CO₄³⁷⁺ as a square pyramid: a two-sided bound from Temple's inequality, with the next level bounded by Sturmians

An electron moves around these fixed nuclei, with positions (x, y, z) in bohr:
  1: charge 6 at (0, 0, 0.203)
  2: charge 8 at (0.226, 0, −0.021)
  3: charge 8 at (0, 0.226, −0.021)
  4: charge 8 at (−0.226, 0, −0.021)
  5: charge 8 at (0, −0.226, −0.021)
E is the ground-state energy. In atomic units, without the constant repulsion between the nuclei, H = −∇²/2 + V, where V is the sum over the nuclei of −(charge)/(distance from the nucleus). Write Δ for ∇².
A variational calculation with many Gaussians gives E ≈ −138.93 (computed). It guides the search, but the proof does not rely on it. The task is to bound E from both sides, without a basis set. Proved bounds are rounded outwards at each step, and the window comes from the printed bounds.

Let E₁ be the next level among states that are even in x and y, as the lowest one is. On these states (H − E)(H − E₁) ≥ 0, as no level lies between. For a trial state with mean ⟨H⟩ < E₁ and variance σ² = ⟨H²⟩ − ⟨H⟩², that gives
  ⟨H⟩ − σ²/(E₁ − ⟨H⟩) ≤ E ≤ ⟨H⟩ (Temple's inequality).
E₁ may be replaced by a proved lower bound that is still above ⟨H⟩, but not by a variational estimate, which is too high. So first bound E₁ from below.

Let T = (k² − ∇²)/2. By the Birman–Schwinger principle, H has as many levels below −k²/2 as −kT⁻¹V has eigenvalues above k. For one nucleus of charge Z, that operator's eigenvalues are Z/n, and its eigenfunctions are the Sturmians of shell n, which are hydrogen-like orbitals that all have the exponent k. Keep the shells n ≤ N on each nucleus, and raise its other eigenvalues to Z/(N + 1). In the inner product ⟨f|T|g⟩, that gives
  −kT⁻¹V ≤ C + F,
where the number C is the sum of Z/(N + 1) over the nuclei, and F is the sum of Z(1/n − 1/(N + 1)) times the projection on each shell that is kept. F has finite rank, so its eigenvalues are those of a small matrix of the Sturmians' overlaps. These are polynomials times exponentials, such as (1 + kR) exp(−kR) for two 1s Sturmians a distance R apart. If C plus F's second largest eigenvalue on these states is at most k, then E₁ ≥ −k²/2. Each step tries one more shell on each group of nuclei, up to N = 3, and keeps the best if it gains enough. Here are the smallest such k, rounded up, as shells are added, where N is listed for the groups of nuclei {1} and {2, 3, 4, 5}:
  N | size of the matrix | C | k | F's two largest eigenvalues | −k²/2, rounded down
  1, 1 | 3 | 19.000 | 23 | 4.046, 3.959 | −265
  2, 1 | 5 | 18.000 | 22 | 4.100, 3.966 | −242
  1, 2 | 9 | 13.667 | 18.9 | 5.587, 5.195 | −179 (kept)
  2, 2 | 11 | 12.667 | 17.9 | 5.772, 5.158 | −161
  1, 3 | 21 | 11.000 | 16.9 | 7.075, 5.874 | −143 (kept)
  2, 3 | 23 | 10.000 | 15.9 | 7.765, 5.841 | −127 (kept)
  3, 3 | 27 | 9.500 | 15.4 | 8.410, 5.848 | −119 (kept)
At k = 15.4, the condition was verified in interval arithmetic, which proves E₁ ≥ −119.

Terms that are alike share a coefficient, and are written as sums:
  Σ is over all the nuclei
  Σ_A is over nucleus 1
  Σ_B is over nuclei 2, 3, 4 and 5
  Σ_K is over the pairs (1, 2), (1, 3), (1, 4) and (1, 5), 0.32 apart
  Σ_L is over the pairs (2, 3), (2, 5), (3, 4) and (4, 5), 0.32 apart
  Σ_M is over the pairs (2, 4) and (3, 5), 0.45 apart
  Σ_T is over the triples (1, 2, 3), (1, 2, 5), (1, 3, 4) and (1, 4, 5)
  Σ_U is over the triples (1, 2, 4) and (1, 3, 5)
Inside a sum, a, b and d are the electron's distances from the first, second and third nucleus. So |∇a| = 1 and Δa = 2/a, and c = ∇a·∇b is the cosine of the angle between the directions to the two nuclei. Also r² = x² + y² + z².

Now take ψ = P, with P a combination of Slater-like functions, so that Hψ = VP − ΔP/2. The variance is the mean square of Hψ/ψ − ⟨H⟩, the deviation of the local energy. The tables of regions show where that is large, but do not steer the search. Each round scans a fixed list of functions, with exponents and constants sized from the variational calculation, skipping any that are nearly combinations of those in use. Of the candidates that do not raise ⟨H⟩ too far, it keeps the one that gives the least σ². The others shown are sampled afterwards, favouring a low σ² or ⟨H⟩ but leaving out near-ties with the one kept. These rounds are only computed, and the last state is then treated rigorously.

Using the computed E, draw an exponent at random near 0.9√(−2E), and round it. Start with equal orbitals on all the nuclei, P = Σ(exp(−15a)).
Then ⟨H⟩ ≈ −116.92 and σ² ≈ 9700. As ⟨H⟩ is above −119, this gives no lower bound yet.

Round 1. The variance comes from these regions:
  region | probability | share of σ² | mean deviation there
  within 0.1 of nucleus 1 | 10% | 26% | 70
  within 0.1 of nucleus 2, 3, 4 or 5 | 39% | 60% | 44
  elsewhere | 51% | 14% | −47
Some of the candidates have these Laplacians:
  f = Σ_M((a + b) exp(−7.5a − 7.5b)), Δf = Σ_M((2/a − 15(a + b)/a + 2/b − 15(a + b)/b − 30(1 + c) + 112.5(1 + c)(a + b)) exp(−7.5a − 7.5b)).
  f = Σ_M(ab exp(−10a − 10b)), Δf = Σ_M((2a/b + 2b/a − 20a(2 + c) − 20b(2 + c) + 2c + 200ab(1 + c)) exp(−10a − 10b)).
  f = Σ_A(exp(−15a)/(0.2 + a)), Δf = Σ_A((−30/(a(0.2 + a)) + 225/(0.2 + a) − 2/(a(0.2 + a)²) + 30/(0.2 + a)² + 2/(0.2 + a)³) exp(−15a)).
With the coefficients that minimize σ² for each of the 90 candidates, the results include:
  function | its coefficient | ⟨H⟩ | σ²
  Σ_M((a + b) exp(−7.5a − 7.5b)) | 69 | −137.69 | 104
  Σ_M(ab exp(−10a − 10b)) | 1100 | −137.26 | 359
  Σ_T((a + b + d) exp(−5a − 5b − 5d)) | 19 | −137.43 | 98.2
  Σ_A(exp(−15a)/(0.2 + a)) | −0.12 | −118.56 | 8130
Keep Σ_T((a + b + d) exp(−5a − 5b − 5d)). Rounded, P = Σ(exp(−15a)) + 20 Σ_T((a + b + d) exp(−5a − 5b − 5d)).
Then ⟨H⟩ ≈ −137.4 and σ² ≈ 99. Temple's correction is about 99/18 ≈ 5.5.

Round 2. The variance comes from these regions:
  region | probability | share of σ² | mean deviation there
  within 0.1 of nucleus 1 | 8% | 14% | 9
  within 0.1 of nucleus 2, 3, 4 or 5 | 15% | 34% | −14
  in between | 76% | 49% | 1
  over 0.3 from every nucleus | 1% | 3% | 14
Some of the candidates have these Laplacians:
  f = Σ_B(exp(−15a)/(0.2 + a)), Δf = Σ_B((−30/(a(0.2 + a)) + 225/(0.2 + a) − 2/(a(0.2 + a)²) + 30/(0.2 + a)² + 2/(0.2 + a)³) exp(−15a)).
  f = Σ_M(exp(−12a − 3b) + exp(−3a − 12b)), Δf = Σ_M((−24/a − 6/b + 153 + 72c) exp(−12a − 3b) + (−6/a − 24/b + 153 + 72c) exp(−3a − 12b)).
  f = Σ_M(exp(−7.5a − 7.5b)), Δf = Σ_M((−15/a − 15/b + 112.5(1 + c)) exp(−7.5a − 7.5b)).
  f = Σ_L(b² exp(−15a) + a² exp(−15b)), Δf = Σ_L((6 − 30b²/a + 225b² − 60bc) exp(−15a) + (6 − 30a²/b + 225a² − 60ac) exp(−15b)).
  f = Σ_K(exp(−15a)/(0.5 + b)), Δf = Σ_K((−30/(a(0.5 + b)) + 225/(0.5 + b) − 2/(b(0.5 + b)²) + 30c/(0.5 + b)² + 2/(0.5 + b)³) exp(−15a)).
  f = Σ_L(exp(−7.5a − 7.5b)), Δf = Σ_L((−15/a − 15/b + 112.5(1 + c)) exp(−7.5a − 7.5b)).
  f = Σ_L((a + b)² exp(−7.5a − 7.5b)), Δf = Σ_L((4(a + b)/a − 15(a + b)²/a + 4(a + b)/b − 15(a + b)²/b + 4(1 + c) − 60(1 + c)(a + b) + 112.5(1 + c)(a + b)²) exp(−7.5a − 7.5b)).
With the coefficients that minimize σ² for each of the 89 candidates, the results include:
  function | its coefficient | ⟨H⟩ | σ²
  Σ_B(exp(−15a)/(0.2 + a)) | 0.042 | −137.49 | 93.6
  Σ_M(exp(−12a − 3b) + exp(−3a − 12b)) | 9.2 | −138.55 | 36.0
  Σ_M(exp(−7.5a − 7.5b)) | 16 | −138.54 | 44.3
  Σ_L(b² exp(−15a) + a² exp(−15b)) | no gain (meaning under about 1%)
  Σ_K(exp(−15a)/(0.5 + b)) | −0.089 | −137.72 | 80.8
  Σ_L(exp(−7.5a − 7.5b)) | 6.4 | −138.61 | 37.6
  Σ_L((a + b)² exp(−7.5a − 7.5b)) | −5.0 | −137.27 | 95.6
Keep Σ_M(exp(−12a − 3b) + exp(−3a − 12b)). Rounded, P = Σ(exp(−15a)) + 36 Σ_T((a + b + d) exp(−5a − 5b − 5d)) + 9 Σ_M(exp(−12a − 3b) + exp(−3a − 12b)).
Then ⟨H⟩ ≈ −138.5 and σ² ≈ 36. Temple's correction is about 36/20 ≈ 1.8.

Round 3. The variance comes from these regions:
  region | probability | share of σ² | mean deviation there
  within 0.1 of nucleus 1 | 5% | 10% | −3
  within 0.1 of nucleus 2, 3, 4 or 5 | 18% | 22% | −4
  in between | 76% | 62% | 1
  over 0.3 from every nucleus | 1% | 6% | 13
Some of the candidates have these Laplacians:
  f = Σ_K(b² exp(−15a)), Δf = Σ_K((6 − 30b²/a + 225b² − 60bc) exp(−15a)).
  f = Σ_K(ab exp(−7.5a − 7.5b)), Δf = Σ_K((2a/b + 2b/a − 15a(2 + c) − 15b(2 + c) + 2c + 112.5ab(1 + c)) exp(−7.5a − 7.5b)).
With the coefficients that minimize σ² for each of the 88 candidates, the results include:
  function | its coefficient | ⟨H⟩ | σ²
  Σ_L(exp(−15b)/(0.2 + a) + exp(−15a)/(0.2 + b)) | −0.47 | −138.805 | 16.0
  Σ_K(b² exp(−15a)) | 8.1 | −138.612 | 30.3
  Σ_K(ab exp(−7.5a − 7.5b)) | −7100 | −138.841 | 11.1
  Σ_M(exp(−7.5a − 7.5b)) | 14 | −138.737 | 24.6
Keep Σ_K(ab exp(−7.5a − 7.5b)). Rounded, P = Σ(exp(−15a)) + 2700 Σ_T((a + b + d) exp(−5a − 5b − 5d)) + 700 Σ_M(exp(−12a − 3b) + exp(−3a − 12b)) − 7000 Σ_K(ab exp(−7.5a − 7.5b)).
Then ⟨H⟩ ≈ −138.85 and σ² ≈ 11. Temple's correction is about 11/20 ≈ 0.55.

Round 4. The variance comes from these regions:
  region | probability | share of σ² | mean deviation there
  within 0.1 of nucleus 1 | 5% | 7% | 1.6
  within 0.1 of nucleus 2, 3, 4 or 5 | 19% | 42% | −1.0
  in between | 75% | 50% | 0.1
  over 0.3 from every nucleus | 1% | 1% | 0.3
Some of the candidates have these Laplacians:
  f = Σ_B(a² exp(−20a)), Δf = Σ_B((6 − 120a + 400a²) exp(−20a)).
  f = Σ_B(exp(−20a)), Δf = Σ_B((400 − 40/a) exp(−20a)).
  f = Σ_L(ab exp(−10a − 10b)), Δf = Σ_L((2a/b + 2b/a − 20a(2 + c) − 20b(2 + c) + 2c + 200ab(1 + c)) exp(−10a − 10b)).
  f = Σ_B(exp(−15a)), Δf = Σ_B((225 − 30/a) exp(−15a)).
  f = Σ_M((a − b)² exp(−7.5a − 7.5b)), Δf = Σ_M((4(a − b)/a − 15(a − b)²/a − 4(a − b)/b − 15(a − b)²/b + 4(1 − c) + 112.5(1 + c)(a − b)²) exp(−7.5a − 7.5b)).
  f = Σ_B(a exp(−15a)), Δf = Σ_B((2/a − 60 + 225a) exp(−15a)).
With the coefficients that minimize σ² for each of the 87 candidates, the results include:
  function | its coefficient | ⟨H⟩ | σ²
  Σ_B(a² exp(−20a)) | 920 | −138.877 | 9.86
  Σ_B(exp(−20a)) | −1.2 | −138.886 | 7.80
  Σ_L(ab exp(−10a − 10b)) | 560 | −138.901 | 5.14
  Σ_B(exp(−15a)) | −1.9 | −138.858 | 10.3
  Σ_M((a − b)² exp(−7.5a − 7.5b)) | −780 | −138.847 | 10.4
  Σ_B(a exp(−15a)) | 17 | −138.890 | 6.91
Keep Σ_L(ab exp(−10a − 10b)). Rounded, P = Σ(exp(−15a)) + 100 Σ_T((a + b + d) exp(−5a − 5b − 5d)) + 34 Σ_M(exp(−12a − 3b) + exp(−3a − 12b)) − 260 Σ_K(ab exp(−7.5a − 7.5b)) + 600 Σ_L(ab exp(−10a − 10b)).
Then ⟨H⟩ ≈ −138.90 and σ² ≈ 5.3. Temple's correction is about 5.3/20 ≈ 0.27.

Round 5. The variance comes from these regions:
  region | probability | share of σ² | mean deviation there
  within 0.1 of nucleus 1 | 4% | 7% | −1.9
  within 0.1 of nucleus 2, 3, 4 or 5 | 20% | 24% | −0.9
  in between | 75% | 67% | 0.4
  over 0.3 from every nucleus | 1% | 2% | 0.1
Some of the candidates have these Laplacians:
  f = Σ_M(exp(−7.5a − 7.5b)/(a + b)), Δf = Σ_M((−15/(a(a + b)) − 15/(b(a + b)) + 112.5(1 + c)/(a + b) − 2/(a(a + b)²) − 2/(b(a + b)²) + 30(1 + c)/(a + b)² + 4(1 + c)/(a + b)³) exp(−7.5a − 7.5b)).
  f = z² exp(−15√(0.1 + r²))/(0.1 + r²), Δf = (2/(0.1 + r²) − 105z²/((0.1 + r²)√(0.1 + r²)) − 14z²/(0.1 + r²)² + 225r²z²/(0.1 + r²)² + 75r²z²/((0.1 + r²)²√(0.1 + r²)) + 8r²z²/(0.1 + r²)³) exp(−15√(0.1 + r²)).
With the coefficients that minimize σ² for each of the 86 candidates, the results include:
  function | its coefficient | ⟨H⟩ | σ²
  Σ_M(exp(−7.5a − 7.5b)/(a + b)) | 1.8 | −138.904 | 5.00
  Σ_T(exp(−5a − 5b − 5d)) | 7.8 | −138.907 | 4.13
  Σ_U(exp(−5a − 5b − 5d)) | 15 | −138.914 | 3.14
  z² exp(−15√(0.1 + r²))/(0.1 + r²) | no gain
Keep Σ_U(exp(−5a − 5b − 5d)). Rounded, P = Σ(exp(−15a)) + 35 Σ_T((a + b + d) exp(−5a − 5b − 5d)) + 18 Σ_M(exp(−12a − 3b) + exp(−3a − 12b)) − 80 Σ_K(ab exp(−7.5a − 7.5b)) + 430 Σ_L(ab exp(−10a − 10b)) + 15 Σ_U(exp(−5a − 5b − 5d)).
Then ⟨H⟩ ≈ −138.91 and σ² ≈ 3.2. Temple's correction is about 3.2/20 ≈ 0.16.
One more round still finds a gain, but only five rounds were planned, so stop here.

For the last state kept, integration with interval arithmetic on boxes, with separate bounds at the nuclei and far away, gives −138.928 ≤ ⟨H⟩ ≤ −138.900 and σ² ≤ 3.25. Temple's correction is at most 3.25/19.9 ≤ 0.164, which proves −139.092 ≤ E ≤ −138.900, a window of 0.19.